Raising a 2-RDM bound without knowing the answer: 7 electrons in 7 orbitals of VO(CN)⁺ with its V–C bond stretched to 2.30 Å

VO(CN)⁺, bent to 120°, with its V–C bond stretched from 2.00 to 2.30 Å. It lies in the xy plane. Bond lengths in Å: V–O 1.59. We keep 7 electrons in 7 localized ROHF/def2-SVP orbitals of the doublet, and freeze the other 36. Filled in the mean field: 1 = σ(V–C), 2 = π(V–O), 3 = πz(V–O). Half filled: 4 = d(V). Empty: 5 = πz*(V–O), 6 = s(V), 7 = σ*(O–V–C).

H = Σ h_pq E_pq + ½ Σ (pq|rs)(E_pq E_rs − δ_qr E_ps), where E_pq = a_p†a_q + b_p†b_q, and a and b annihilate up and down electrons. Our bounds are for this finite model, defined by these rounded integrals, with h_pq = h_qp, (pq|rs) = (qp|rs) = (rs|pq) and all others zero. Repulsion integrals under 12 were replaced by their mean field. All energies are in millihartree.
h11 = −2547, h22 = −3400, h33 = −3389, h44 = −3110, h55 = −3092, h66 = −2219, h77 = −2777, h12 = −53, h14 = 111, h16 = 70, h17 = 134, h24 = −25, h26 = −38, h27 = −77, h35 = 102, h47 = −7, h67 = −470
(11|11) = 552, (11|22) = 218, (11|33) = 216, (11|44) = 328, (11|55) = 296, (11|66) = 252, (11|77) = 340, (22|22) = 634, (22|33) = 574, (22|44) = 366, (22|55) = 434, (22|66) = 291, (22|77) = 398, (33|33) = 621, (33|44) = 375, (33|55) = 462, (33|66) = 289, (33|77) = 387, (44|44) = 782, (44|55) = 613, (44|66) = 372, (44|77) = 533, (55|55) = 600, (55|66) = 347, (55|77) = 492, (66|66) = 277, (66|77) = 323, (77|77) = 473
(16|16) = 13, (17|17) = 54, (23|23) = 27, (26|26) = 31, (27|27) = 85, (35|35) = 137, (45|45) = 23, (47|47) = 20, (57|57) = 16, (67|67) = 48
(11|14) = 14, (11|16) = −50, (11|17) = 77, (11|26) = −25, (11|27) = −40, (11|35) = 47, (11|47) = 13, (22|14) = −18, (22|17) = −37, (22|26) = 58, (22|27) = 102, (22|35) = −109, (22|67) = 78, (33|14) = −18, (33|17) = −37, (33|26) = 46, (33|27) = 81, (33|35) = −121, (33|67) = 72, (44|12) = 33, (44|14) = −54, (44|16) = −20, (44|17) = −75, (44|24) = 25, (44|26) = −61, (44|27) = −106, (44|35) = 143, (44|46) = −16, (44|67) = 134, (55|12) = 24, (55|14) = −36, (55|16) = −16, (55|17) = −65, (55|24) = 12, (55|26) = −25, (55|27) = −44, (55|35) = 69, (55|67) = 116, (66|14) = −15, (66|17) = −25, (66|26) = −15, (66|27) = −27, (66|35) = 34, (66|67) = 49, (77|12) = 21, (77|14) = −27, (77|16) = −27, (77|17) = −37, (77|26) = −24, (77|27) = −44, (77|35) = 55, (77|67) = 99
(12|27) = −13, (12|35) = 14, (14|17) = 17, (14|67) = −15, (16|17) = −15, (17|27) = 13, (17|35) = −16, (17|67) = −32, (24|35) = 14, (26|27) = 44, (26|35) = −51, (26|67) = −12, (27|35) = −90, (27|67) = −18, (35|67) = 23

We want a good lower bound on the energy E of the lowest doublet, and will compare with a trial state only at the end. The variational 2-RDM (two-electron reduced density matrix) lower bound, or bootstrap, is a semidefinite program. Its unknowns are the one- and two-body moments (expectation values), and it minimizes ⟨H⟩ under conditions that the true state meets. The moments that it finds, the minimizer, need not be those of any state. They can be taken real, and averaged over spin rotations and the changes of orbitals' signs that leave H unchanged. For an open shell, averaging over rotations makes the program smaller but the bound weaker. We start with the sum rules ⟨N⟩ = 7, ⟨E_pq N⟩ = 7⟨E_pq⟩ and ⟨S²⟩ = ¾, and with ⟨O†O⟩ ≥ 0 for every O that removes two electrons (the P condition), adds two (Q) or moves one (G). At each step we try further conditions, going on to larger ones, up to a limit, if none gains much. We shortlist them by their results, and from that list keep the cheapest that gains at least half as much as the best.

For orbital 1, say, α1 = a1†a1, β1 = b1†b1, α1′ = 1 − α1, n1 = E11, m1 = 2 − n1, q1 = n1 − 1, S1 is its spin, and s1 and d1 project on single and double occupation. Numbers are computed in floating point unless they are called proved. Proved bounds are rounded outwards. Unproved energies and gains can be off by 1 in their last digit, as we round them so that they add up. Working uses the printed numbers, an expectation value given without working uses the unrounded moments, and a 0 may be a small number rounded.

Step 1. P, Q and G give −13955.556. We show a few of the moments, rounded, in units of 10⁻⁴.
moment | meaning | minimizer
n5 | electrons in πz*(V–O) | 1353
m3 | holes in πz(V–O) | 1326
m2 | holes in π(V–O) | 1105
m3n5 | holes in πz(V–O) times electrons in πz*(V–O) | 2017
m2n7 | holes in π(V–O) times electrons in σ*(O–V–C) | 1065
m2n5 | holes in π(V–O) times electrons in πz*(V–O) | 752
S3·S5 | spin correlation of πz(V–O) and πz*(V–O) | −476
S2·S7 | spin correlation of π(V–O) and σ*(O–V–C) | −324
S4·S5 | spin correlation of d(V) and πz*(V–O) | 255
E72E53 | electrons from π(V–O) to σ*(O–V–C) and from πz(V–O) to πz*(V–O) | 3402
E53² | a pair from πz(V–O) to πz*(V–O) | −3018
E62E53 | electrons from π(V–O) to s(V) and from πz(V–O) to πz*(V–O) | 2259

Erdahl's T1 condition is ⟨O†O + OO†⟩ ≥ 0 for any sum O of products of three annihilators. The three-body terms cancel. T2 is like T1, but for products of a creator followed by two annihilators. The negative eigenvalues of the whole T1 matrix, over spin orbitals, add up to −4544 in those units, with most weight on products of the orbitals 345 (9%), 146 (6%), 245 (6%) and 445 (5%). Those of T2 add up to −14605, led by 4†35 (3%), 5†45 (3%), 1†14 (2%) and 2†17 (2%).

To find the numbered tests, we scan thousands of simple inequalities at the minimizer, and pick a few that it breaks, favouring short ones with a large estimated gain.

(1) W = S3·S5 − S4·S5 vanishes unless πz*(V–O) has an unpaired electron. If only orbital 3 has one too, W ≥ −¾, and if only 4 has, W ≥ −¼. If both have, W is 0 in the quartet and ±½√3 in the doublets. So, rounding down, W ≥ −⅞ s5.
⟨⅞ s5 + S3·S5 − S4·S5⟩ = ⅞(655) + (−476) − 255 ≈ −158, which is impossible.

(2) X = β4 + α5 − α3′ takes integer values, so X(X − 1) ≥ 0.
⟨½X(X − 1)⟩ = ⟨α3′ − α3′β4 − α3′α5 + β4α5⟩ = 663 − 299 − 663 + 205 = −94, which is impossible.

T2′ extends T2 by letting each of its two squares add its own single annihilators, on any of the same orbitals, to O. Braces limit O to some orbitals. Three sets in braces give the orbitals for each of O's three factors. Doublet or quartet limits O to that spin. We can ask that a few orbitals have a positive reduced density matrix, with only the electron numbers and spins that the other orbitals can complete. Its higher moments are new unknowns, shared with any other condition on those orbitals.
A condition's cost is its number of Lagrange multipliers: one for an equation or inequality, and r(r + 1)/2 for each spin block with r rows, which makes 3724 for P, Q and G. Its least eigenvalue is that of its matrix at the current minimizer, in the moments' units, with a row for each distinct product of operators. Its gain is the rise in the bound when we add it and solve again. A density matrix has a row for each allowed state. Higher moments are chosen to make the least eigenvalue as large as possible, even where kept conditions share them.
To search for good orbitals for a type of condition, we estimate the gains of many choices, solve with up to three of the most promising, and list the best. Other candidates may just take the orbitals of a numbered test. In all we solve with 16 conditions, and list 8.
condition | cost | least eigenvalue | gain
(1) alone | 1 | – | 0.457
density matrix of {3,4,5} | 105 | −22 | 1.018
(2) for every choice of orbitals | 105 | – | 0.148
quartet T2 on {1,4,7}†{1,6,7}{2,6,7} | 171 | −47 | 0.631
(1) for every choice of orbitals | 210 | – | 0.560
quartet T2 on {1,2,6,7} | 300 | −42 | 0.863
T2′ on {3,4,5}†{3,4}{4,5} | 423 | −241 | 0.867
T1 on {4}{1,2,3,4}{1,2,5,6,7} | 574 | −208 | 2.790
We keep T1 on {4}{1,2,3,4}{1,2,5,6,7}, and the bound rises to −13952.766.

Step 2. From here on we mostly pick moments that have changed a lot, or that a test below depends on.
moment | meaning | last minimizer | minimizer
d5 | πz*(V–O) doubly occupied | 349 | 322
m3 | holes in πz(V–O) | 1326 | 1271
S3·S4 | spin correlation of πz(V–O) and d(V) | 9 | −101
S4·S5 | spin correlation of d(V) and πz*(V–O) | 255 | 82
E72E35 | electrons from π(V–O) to σ*(O–V–C) and from πz*(V–O) to πz(V–O) | −1302 | −1268

The negative eigenvalues of T1 add up to −2153, led by 157 (9%), 137 (6%), 127 (6%) and 136 (5%). Those of T2 add up to −8194, led by 2†17 (3%), 3†17 (3%), 1†23 (3%) and 1†15 (3%).

(3) This tests the amplitude for moving two electrons from d(V) to πz(V–O) and πz*(V–O) with the T1 operators u = a3a5b5, v = a3a4b4 and w = a4b4a5, writing (u,v) for ⟨u†v + vu†⟩.
(u,u) = ⟨α3α5β5 + α3′α5′β5′⟩ = ⟨α3′ − α3′α5 − α3′β5 + α5β5⟩ = 635 − 635 − 324 + 322 = −2, which is already impossible
(v,v) = ⟨α3α4β4 + α3′α4′β4′⟩ = ⟨α3′ − α3′α4 − α3′β4 + α4β4⟩ = 635 − 344 − 276 + 13 = 28
(w,w) = ⟨α4β4α5 + α4′β4′α5′⟩ = ⟨1 − α4 − β4 − α5 + α4β4 + α4α5 + β4α5⟩ = 10000 − 4951 − 4951 − 662 + 13 + 343 + 288 = 80
(u,v) = ⟨a5†b5†b4a4⟩ = −33
(u,w) = ⟨−a3†b5†b4a4⟩ = −55
(v,w) = ⟨−a5†a3 + a5†a3α4 + a5†a3β4⟩ = −191 + 111 + 80 = 0
For O = 3u + v + w, (O,O) = 9(−2) + 28 + 80 + 6(−33) + 6(−55) + 2(0) = −438, which is impossible.

(4) W = 8 S3·S5 + 3 S3·S4 vanishes unless πz(V–O) has an unpaired electron. If only orbital 5 has one too, W ≥ −6, and if only 4 has, W ≥ −9/4. If both have, W is 11/4 in the quartet and −25/4 or ¾ in the doublets. So W ≥ −(25/4) s3.
⟨(25/4) s3 + 8 S3·S5 + 3 S3·S4⟩ = (25/4)(626) + 8(−467) + 3(−101) = −126.5, which is impossible.

We solve with 18 conditions, and list 10.
condition | cost | least eigenvalue | gain
(4) alone | 1 | – | 0.026
T1 on {3,4}{4,5}{4,5} | 22 | −42 | 0.059
quartet T2 on {1,6,7} | 45 | −19 | 0.109
(3) for every choice of orbitals | 210 | – | 0.051
(4) for every choice of orbitals | 210 | – | 0.026
density matrices of all pairs | 315 | −5.8 | 0.021
quartet T2 on {1,2,4,6,7}†{1,6,7}{2,6,7} | 465 | −42 | 0.789
T1 on {1,2,4,6,7} | 875 | −50 | 1.542
T2′ on {1,2,6,7}†{2,7}{1,2,7} | 898 | −28 | 0.305
density matrix of {1,4,6,7} | 943 | −1.0 | 1.475
We keep quartet T2 on {1,2,4,6,7}†{1,6,7}{2,6,7}, and the bound rises to −13951.977.

Step 3.
moment | meaning | last minimizer | minimizer
q4n5 | excess electrons in d(V) times electrons in πz*(V–O) | −61 | −54
S1·S6 | spin correlation of σ(V–C) and s(V) | −26 | −6
S2·S4 | spin correlation of π(V–O) and d(V) | −110 | −143
E62 | an electron from π(V–O) to s(V) | −454 | −470
E54² | a pair from d(V) to πz*(V–O) | −67 | −72

The negative eigenvalues of T1 add up to −1952, led by 157 (7%), 136 (5%), 137 (5%) and 127 (4%). Those of T2 add up to −6539, led by 3†15 (3%), 3†17 (3%), 5†36 (2%) and 5†35 (2%).

(5) An orbital that is empty or doubly occupied acts as a spin ½ (Anderson's pseudospin), which adding a pair flips. W = ¼[(n4 − 1)(n5 − 1) − (E45² + E54²)] is a product of the pseudospins of d(V) and πz*(V–O). It is ¼ or −¾ if neither is singly occupied, and otherwise 0. So W ≤ ¼(1 − s4).
⟨¼(1 − s4) − W⟩ = ⟨¼ + ¼ q4 − ¼ s4 − ¼ q4n5 + ½ E54²⟩ = 2500 + ¼(−92) − ¼(9876) − ¼(−54) + ½(−72) = −14.5, which is impossible.

We solve with 12 conditions, and list 6.
condition | cost | least eigenvalue | gain
density matrix of {4,5} | 15 | −7.2 | 0.019
T2′ on {3,4,5}†{4}{1,3,4} | 297 | −52 | 0.044
quartet T2 on {1,4,6,7} | 300 | −15 | 0.197
quartet T2 on {2,3,5,7}†{1,5,6,7}{3,5,6,7} | 820 | −21 | 0.071
T1 on {1,2,4,6,7} | 875 | −52 | 0.914
density matrix of {1,4,6,7} | 943 | −0.82 | 0.883
We keep T1 on {1,2,4,6,7}, and the bound rises to −13951.063.

Step 4.
moment | meaning | last minimizer | minimizer
m3 | holes in πz(V–O) | 1270 | 1259
s4 | d(V) singly occupied | 9876 | 9912
S1·S4 | spin correlation of σ(V–C) and d(V) | −25 | −6
S2·S4 | spin correlation of π(V–O) and d(V) | −143 | −105
E32E75 | electrons from π(V–O) to πz(V–O) and from πz*(V–O) to σ*(O–V–C) | 486 | 506

The negative eigenvalues of T1 add up to −1199, led by 157 (7%), 136 (6%), 355 (5%) and 137 (5%). Those of T2 add up to −4765, led by 5†36 (4%), 3†15 (4%), 3†35 (3%) and 5†35 (3%).

(6) This tests the amplitude for moving a pair from d(V) to πz*(V–O) with the T1 operators u = a3a5b5, v = a3a4b4 and w = a3a7b7.
(u,u) = ⟨α3α5β5 + α3′α5′β5′⟩ = ⟨α3′ − α3′α5 − α3′β5 + α5β5⟩ = 629 − 629 − 323 + 324 = 1
(v,v) = ⟨α3α4β4 + α3′α4′β4′⟩ = ⟨α3′ − α3′α4 − α3′β4 + α4β4⟩ = 629 − 345 − 264 + 11 = 31
(w,w) = ⟨α3α7β7 + α3′α7′β7′⟩ = ⟨α3′ − α3′α7 − α3′β7 + α7β7⟩ = 629 − 154 − 121 + 126 = 480
(u,v) = ⟨a5†b5†b4a4⟩ = −31
(u,w) = ⟨a7†b7†b5a5⟩ = −49
(v,w) = ⟨a7†b7†b4a4⟩ = 3
For O = 9u + 5v + w, (O,O) = 81(1) + 25(31) + 480 + 90(−31) + 18(−49) + 10(3) = −2306, which is impossible.

We solve with 24 conditions, and list 12.
condition | cost | least eigenvalue | gain
(6) alone | 1 | – | 0.052
(6) with any coefficients | 6 | −22 | 0.076
quartet T2 on {3,4,5}†{1,4,5,7}{3,4,5,7} | 465 | −22 | 0.100
T2′ on {1,3,5}†{3,4}{4,5} | 480 | −30 | 0.076
T1 on {3,4,5,6,7} | 875 | −49 | 0.205
density matrix of {1,4,6,7} | 943 | −0.29 | 0.309
quartet T2 on {1,2,3,4,5} | 1275 | −25 | 0.151
T1 on {3,5}{1,3,4,6,7}{1,4,5,6,7} | 1411 | −57 | 0.436
density matrices of {1,3,4,5} and {3,4,5,7} | 1886 | −1.7 | 0.727
T1 on {1,3,4,5,6,7} | 2695 | −57 | 0.460
T2′ on {3,5}†{3,4,5}{1,2,4,5,6,7} | 3546 | −61 | 0.319
quartet T2 on {3,4,5,7}†{1,3,4,5,6,7}{2,3,4,5,6,7} | 3570 | −27 | 0.325
We keep T1 on {3,5}{1,3,4,6,7}{1,4,5,6,7}, and the bound rises to −13950.627.

Step 5.
moment | meaning | last minimizer | minimizer
s4 | d(V) singly occupied | 9912 | 9939
S2·S5 | spin correlation of π(V–O) and πz*(V–O) | −57 | −40
S5·S7 | spin correlation of πz*(V–O) and σ*(O–V–C) | 55 | 39
E72 | an electron from π(V–O) to σ*(O–V–C) | −331 | −325
E32E75 | electrons from π(V–O) to πz(V–O) and from πz*(V–O) to σ*(O–V–C) | 506 | 530

The negative eigenvalues of T1 add up to −624, led by 257 (9%), 157 (8%), 245 (7%) and 256 (7%). Those of T2 add up to −2992, led by 5†35 (3%), 3†15 (3%), 3†35 (3%) and 3†25 (2%).

We solve with 10 conditions, and list 7.
condition | cost | least eigenvalue | gain
T1 on {1,2,3,4,5} | 875 | −8.7 | 0.039
density matrix of {1,3,4,5} | 943 | −0.44 | 0.316
density matrices of {1,3,4,5} and {3,4,5,7} | 1886 | −0.44 | 0.375
quartet T2 on {1,2,3,5,6,7} | 4095 | −16 | 0.167
all of T1 | 6958 | −46 | 0.673
T2 on {1,3,4,5,6,7}†{3,4,5}{1,2,3,5} | 8745 | −47 | 0.675
T2′ on {1,2,4,6,7} | 10455 | −29 | 0.439
We keep the density matrices of {1,3,4,5} and {3,4,5,7}, and the bound rises to −13950.252.

Step 6.
moment | meaning | last minimizer | minimizer
q4 | excess electrons in d(V) | −55 | −20
S3·S4 | spin correlation of πz(V–O) and d(V) | −108 | −76
S4·S5 | spin correlation of d(V) and πz*(V–O) | 89 | 66
E53 | an electron from πz(V–O) to πz*(V–O) | 383 | 352
E52E73 | electrons from π(V–O) to πz*(V–O) and from πz(V–O) to σ*(O–V–C) | −1941 | −1982

The negative eigenvalues of T1 add up to −475, led by 257 (8%), 157 (8%), 137 (7%) and 256 (7%). Those of T2 add up to −2295, led by 5†35 (3%), 5†36 (3%), 3†35 (2%) and 3†17 (2%).

condition | cost | least eigenvalue | gain
all of T1 | 6958 | −29 | 0.453
quartet T2 on {1,2,3,4,6,7}†{1,3,4,5,6,7}{2,3,4,5,6,7} | 8001 | −17 | 0.330
T2 on {1,3,4,5,6,7}†{3,4,5}{1,2,3,5} | 8745 | −30 | 0.378
quartet T2 | 10878 | −20 | 0.380
We keep all of T1, and the bound rises to −13949.799.

We stop here, as the conditions' gains have become small next to their total so far.

How much is still missing? The bound has risen by 5.757, while the sum of T2's negative eigenvalues, in units of 10⁻⁴, has gone from −14605 to −609. But that sum can't see what T2 itself misses, so a small one doesn't mean a small gap. To know, we need an upper bound.
A configuration lists the number of electrons in each orbital. The upper bound comes from a trial state, here the lowest doublet eigenvector, at −13946.877. Its main configurations, with their weights rounded down, are 2221000 88.4%, 2111101 3.2%, 2201200 2.1%, 2111110 1.5%, 2211100 0.79%, 2021002 0.60%. So the gap was 8.679 and is now 2.922, with 66% of it closed.

These six additions cost 12169. Leaving out each addition in turn would lose 0.000, 0.025, 0.000, 0.000, 0.155 and 0.453. So T1 on {3,5}{1,3,4,6,7}{1,4,5,6,7}, for one, could now be dropped. For comparison, P, Q and G would leave 3.121 with all of T1 at a cost of 6958, or 0.749 with all of T2′ at a cost of 74781.

For the member of the multiplet with Sz = S, which S₊ annihilates, instead of the average over rotations, P, Q and G alone would cost 10675 and leave an energy gap of 4.570.

For the conditions that we kept, the Lagrange multipliers write H as a constant plus terms with nonnegative expectation values (a sum-of-squares certificate, too long to print). Rounding them and the trial state, checking in exact arithmetic and rounding the result outwards proves −13949.800 ≤ E ≤ −13946.877.
Evaluating the certificate in the trial state shows where the remaining gap is, rounded so as to add up: 0.031 in P, 0.360 in Q, 1.539 in G, 0.042 in quartet T2 on {1,2,4,6,7}†{1,6,7}{2,6,7}, 0.275 in the density matrices of {1,3,4,5} and {3,4,5,7} and 0.675 in all of T1. The other conditions have under 0.001 each.